A donor with three different masses

The masses along x, y and z are 1, 1.25 and 2.5. In effective atomic units H = ½p_x² + 0.4p_y² + 0.2p_z² − 1/r. Enclose E, the second level with odd parity under x → −x, even parity under y → −y and odd parity under z → −z, in the 3D continuum.

Bounds are rounded outwards (lower ones down, upper ones up). Gaps and percentages come from the printed numbers.

Lowering every inverse mass to 0.4 leaves a Coulomb level with n = 4, so E ≥ −1/(2·0.4·4²) ≥ −0.07813.

To prove E ≥ ε, show that H − ε has at most one negative eigenvalue. For a share t of the kinetic energy, write H − ε = [t(p² + λ²)/2 − 1/r] + W. The bracket is diagonal in the Sturmians, which are Coulomb functions with the common exponent λ and ⟨1/r⟩ = 1. Its entries are tλn − 1, with n = radial nodes + ℓ + 1, so only the first few are negative. W is a sum of squares ‖Xψ‖². Projecting each Xψ on a few Sturmians can only lower it, and leaves a finite matrix (Bazley–Fox).

Take t = 0.4, λ = 0.51 and ε = −0.05203, so that W = 0.3p_x² + 0.2p_y² + 0.00001. Drop the last term, which is positive. Let c₁ to c₈ be ψ's coefficients on (nℓ, abs(m)) = (3d, 1), (4d, 1), (5d, 1), (5g, 3), (5g, 1), (6d, 1), (6g, 3), (6g, 1). The bracket is nonnegative on all others, and on these it gives
  −0.388c₁² − 0.184c₂² + 0.02c₃² + 0.02c₄² + 0.02c₅² + 0.224c₆² + 0.224c₇² + 0.224c₈².
Projected on n ≤ 5, the term in p_x² adds
  0.1938(c₁ + (17√6/114)c₂ − 0.1149c₃ − (25√2/76)c₄ + 0.5275c₅ − (2√14/133)c₆ − (5√5/76)c₇ + 0.1668c₈)²
  + 0.2053(c₂ + (9√14/119)c₃ + (√3/102)c₄ − (√21/238)c₅ − (4√21/119)c₆ − (5√30/68)c₇ + 0.4567c₈)²
  + 0.1389(c₃ + (√42/108)c₄ − (√6/36)c₅ + (√6/4)c₆ + (√105/54)c₇ − (√15/18)c₈)²
  + 0.08500(c₄ + (√10/10)c₇)²
  + 0.08500(c₅ + (√10/10)c₈)²
  + 0.07650(c₆)²
  + 0.07650(c₇)²
  + 0.07650(c₈)².
The term in p_y² adds
  0.04250(c₁ + (2√6/15)c₂ − (√21/21)c₃ + √2 c₄ + (√14/7)c₅ − (√14/35)c₆ + (√5/5)c₇ + (√35/35)c₈)²
  + 0.04080(c₂ − (√21/14)c₆ + (√30/4)c₇ + (√210/28)c₈)².
The sum has the diagonal −0.152, 0.0925, 0.180, 0.233, 0.172, 0.363, 0.436, 0.376. Eliminating c₈ down to c₁ gives the pivots 0.376, 0.436, 0.358, 0.165, 0.221, 0.159, 0.016, −0.439. With only one negative pivot, E ≥ −0.05203.

Now every square is projected on n ≤ N + 1 and ℓ ≤ max ℓ + 1. The upper bound is Rayleigh–Ritz's on n ≤ N, with its own λ, and both are checked in interval arithmetic.
N | max ℓ | functions | λ | t | lower | upper | gap/binding | seconds, given λ
4 | 3 | 2 | 0.5 | 0.4 | −0.0501 | −0.0437 | 0.14 | 0.04
5 | 4 | 5 | 0.5 | 0.39 | −0.0491 | −0.0446 | 0.095 | 0.04
7 | 6 | 14 | 0.5 | 0.37 | −0.04738 | −0.04688 | 0.011 | 0.06
9 | 8 | 30 | 0.6 | 0.26 | −0.047169 | −0.047111 | 0.0012 | 0.08
12 | 11 | 70 | 0.6 | 0.26 | −0.0471402 | −0.04713784 | 5.0e-5 | 0.08
16 | 12 | 154 | 0.8 | 0.14 | −0.04713852 | −0.047138364 | 3.3e-6 | 0.1
22 | 14 | 336 | 0.8 | 0.14 | −0.0471384121 | −0.0471384067 | 1.1e-7 | 0.3
The binding energy obeys 0.0471384067 ≤ −E ≤ 0.0471384121, and relative gaps use its lower end. The earlier lower bounds fall short of the best upper one by 66% (heaviest mass) and 10% (the worked projection).

At N = 12 and ε = −0.0471402, W = 0.37p_x² + 0.27p_y² + 0.07p_z² + 0.0003402. Without the term in p_x², the bound is −0.085; without p_y², the bound is −0.0550; without p_z², the bound is −0.0558.

Keeping only the lowest angular momenta, at N = 12 and the same λ, with t searched afresh:
max ℓ | its weight in ψ at N = 22 (uncertified) | lower | upper
2 | 0.9327 | −0.0523 | −0.0437
4 | 0.0619 | −0.04761 | −0.04671
6 | 0.0050 | −0.047165 | −0.047102
8 | 3.2e-4 | −0.0471414 | −0.0471357

The best Ritz function's moments (uncertified) are ⟨1/r⟩ ≈ 0.0943, ⟨x²⟩ ≈ 103, ⟨y²⟩ ≈ 31.3, ⟨z²⟩ ≈ 82.9, ⟨p_x²⟩ ≈ 0.0432, ⟨p_y²⟩ ≈ 0.0169 and ⟨p_z²⟩ ≈ 0.0939.

Other levels, bounded the same way:
sector | level | lower | upper | level − E ≥ | ≤
even in x, even in y, even in z | 1 | −0.715848 | −0.715748 | −0.668710 | −0.668609
even in x, even in y, odd in z | 1 | −0.219996 | −0.219994 | −0.172858 | −0.172855
even in x, odd in y, even in z | 1 | −0.168795 | −0.168793 | −0.121657 | −0.121654
odd in x, even in y, odd in z | 1 | −0.081917 | −0.081911 | −0.034779 | −0.034772

Varying the mass along z:
mass along z | binding at least | at most
0.75 | 0.028450 | 0.028451
1.75 | 0.040800 | 0.040801
2.5 | 0.047138 | 0.047139
3.5 | 0.053785 | 0.053786